Bounds on the magnetization of the Hubbard model on a chain with triangles and five sites per cell at n = 9/10

Spin-½ electrons move on an infinite one-dimensional lattice with sites A, B, C, D and E in each cell. Each cell's bonds, with the far end's cell offset in brackets, are of four types:
  α: A–B, A–C
  β: B–C
  γ: B–D, C–E(1)
  δ: D–E
Coordination numbers are 2 for A, D and E, and 3 for B and C.

  H = −Σ_bonds t T_ij + Σ_sites U d_i,

with T_ij = Σ_σ (c†_iσ c_jσ + h.c.), n_i = n_i↑ + n_i↓ and d_i = n_i↑ n_i↓. Here t = 1 and U = 6. There are n = 9/10 electrons per site, or 9/2 per cell. Let m be twice the total Sᶻ per site, and e(m) the lowest energy per site at that m. How large can m be in a ground state, with and without a field term −b m?

Bounds are rounded outwards (lower ones down, upper ones up), and a tiny safety margin can shift even round values. Percentages come from the printed numbers, and the percentage of saturation is rounded up.

Lower bounds come from Anderson's argument. In a symmetry-averaged state equivalent terms have equal means, so one cell of H − μ Σ n_i − 2bSᶻ has the same mean as any cluster operator h with the same total coefficient for each type of term. That mean is at least the lowest level of h over all particle numbers, or the sum of these if several clusters share h. The equivalent sites are B ~ C and D ~ E. The coefficients are optimized on the sites A0 B0 C0 D0 (I) and C0 B1 D1 E1 (II), and then on A0 B0 C0 D0 E0 D1 E1, in 1 s a point. Sites are named by position, so B1 is site B of cell 1. Upper bounds are from matrix-product states of bond dimension up to 56. The gap between the two is given relative to the energy 0.6423 that the lowest trial state gains over uncorrelated sites, filled at random so as to minimize just the on-site terms. These have energy 0.

At m = 1/10, with sites numbered from 1 as listed, the coefficients on four sites, at μ = 1.82 and b = 0.09, round to
  h on I = −1.34 T_12 − 0.66 T_13 − T_23 − 0.99 T_24 + 6 d_1 + 7.91 d_2 + 2.58 d_3 + 2.31 d_4 − 1.82 n_1 − 2.39 n_2 − 1.14 n_3 − 0.55 n_4 − 0.18 Sᶻ_1 − 0.3 Sᶻ_2 − 0.05 Sᶻ_3 + 0.04 Sᶻ_4.
  h on II = −1.01(T_14 + T_23)/2 − T_34 + 1.51(d_1 + d_2)/2 + 9.69(d_3 + d_4)/2 − 0.11(n_1 + n_2)/2 − 3.09(n_3 + n_4)/2 − 0.01(Sᶻ_1 + Sᶻ_2)/2 − 0.4(Sᶻ_3 + Sᶻ_4)/2.
With 0, 1, 2, … electrons the lowest levels are about 0.00, −4.24, −6.88, −7.560, −7.564, −6.28, −4.01, 0.31, 7.00 on I; 0.00, −2.74, −4.13, −4.290, −4.292, −3.57, −2.71, 0.33, 4.80 on II. The proved minima give e ≥ [−7.5641 − 4.2918 + 1.82 × 4.5 + 0.09 × 0.5]/5 ≥ −0.7242. A separate certificate, not shown, has less rounded coefficients, and its own minima over all particle numbers give −0.7231.

At m = 7/10, the coefficients on four sites, at μ = 1.19 and b = 0.9, round to
  h on I = −1.24 T_12 − 0.76 T_13 − T_23 − 1.04 T_24 + 6 d_1 + 7.12 d_2 + 2.82 d_3 + 3.7 d_4 − 1.19 n_1 − 1.36 n_2 − 0.56 n_3 − 0.45 n_4 − 1.8 Sᶻ_1 − 1.79 Sᶻ_2 − 1.29 Sᶻ_3 − 0.89 Sᶻ_4.
  h on II = −0.96(T_14 + T_23)/2 − T_34 + 2.06(d_1 + d_2)/2 + 8.3(d_3 + d_4)/2 − 0.46(n_1 + n_2)/2 − 1.93(n_3 + n_4)/2 − 0.52(Sᶻ_1 + Sᶻ_2)/2 − 2.71(Sᶻ_3 + Sᶻ_4)/2.
The levels are about 0.00, −4.14, −5.67, −6.450, −6.451, −4.21, −0.73, 4.78, 12.52 on I; 0.00, −2.74, −3.74, −4.004, −4.005, −3.21, −2.32, 0.66, 5.58 on II. The proved minima give e ≥ [−6.4510 − 4.0051 + 1.19 × 4.5 + 0.9 × 3.5]/5 ≥ −0.3903. A separate certificate with less rounded coefficients gives −0.3895.

The table's other lower bounds, including all those on 7 sites, come from separate certificates that are not shown. Unless stated otherwise, what follows uses the better lower bound in each row. Full polarization is m = 9/10. Each certificate holds at every m, as a line of slope b below e(m).
m | lower bound, 4 sites | lower bound, 7 sites | upper bound | gap | the better bound's line
0 | −0.7268 | −0.6802 | −0.6423 | 5.9% | −0.6802
1/10 | −0.7231 | −0.6710 | −0.6404 | 4.8% | −0.6901 + 0.191m
3/10 | −0.6759 | −0.6132 | −0.5950 | 2.8% | −0.7236 + 0.368m
1/2 | −0.5574 | −0.5203 | −0.5023 | 2.8% | −0.8273 + 0.614m
7/10 | −0.3895 | −0.3728 | −0.3636 | 1.4% | −0.9622 + 0.842m
9/10 | −0.2001 | −0.2001 | −0.1960 | 0.64% | –
At full polarization any large enough b will do, so no line is listed.

Without a field, no line may lie above a trial energy at the ground state's m. Here the state with m = 0 reaches −0.6423, so m ≤ (−0.6423 + 0.7236)/0.368 ≤ 0.23. That is 26% of saturation at most. By convexity and spin reversal e(0) is the minimum, so full polarization costs at least −0.2001 + 0.6423 = 0.4422 and at most −0.1960 + 0.6802 = 0.4842 per site. To beat the state with m = 7/10, saturation needs b ≥ (−0.2001 + 0.3636)/0.2 ≥ 0.817.

In a field, m minimizes e − bm. A line a + sm and a trial value Φ of e − bm then require a + (s − b)m ≤ Φ.
  At b = 0.2 the state with m = 1/10 reaches −0.6604, so m ≤ (−0.6604 + 0.7236)/(0.368 − 0.2) ≤ 0.38.
  At b = 0.3 the state with m = 3/10 reaches −0.6850, so m ≥ (−0.6850 + 0.6802)/(0 − 0.3) ≥ 0.01 and m ≤ (−0.6850 + 0.8273)/(0.614 − 0.3) ≤ 0.46.
  At b = 0.5 the state with m = 1/2 reaches −0.7523, so m ≥ (−0.7523 + 0.7236)/(0.368 − 0.5) ≥ 0.21 and m ≤ (−0.7523 + 0.9622)/(0.842 − 0.5) ≤ 0.62.
  At b = 0.7 the state with m = 7/10 reaches −0.8536, so m ≥ (−0.8536 + 0.7236)/(0.368 − 0.7) ≥ 0.39 and m ≤ (−0.8536 + 0.9622)/(0.842 − 0.7) ≤ 0.77.

Convexity also brackets the field that holds a given m between chords (lower limits under 0.01 are left out):
  m = 1/10: b ≤ (−0.5950 + 0.6710)/0.2 ≤ 0.38
  m = 3/10: b ≥ (−0.6132 + 0.6404)/0.2 ≥ 0.13 and b ≤ (−0.5023 + 0.6132)/0.2 ≤ 0.56
  m = 1/2: b ≥ (−0.5203 + 0.5950)/0.2 ≥ 0.37 and b ≤ (−0.3636 + 0.5203)/0.2 ≤ 0.79
  m = 7/10: b ≥ (−0.3728 + 0.5023)/0.2 ≥ 0.64 and b ≤ (−0.1960 + 0.3728)/0.2 ≤ 0.89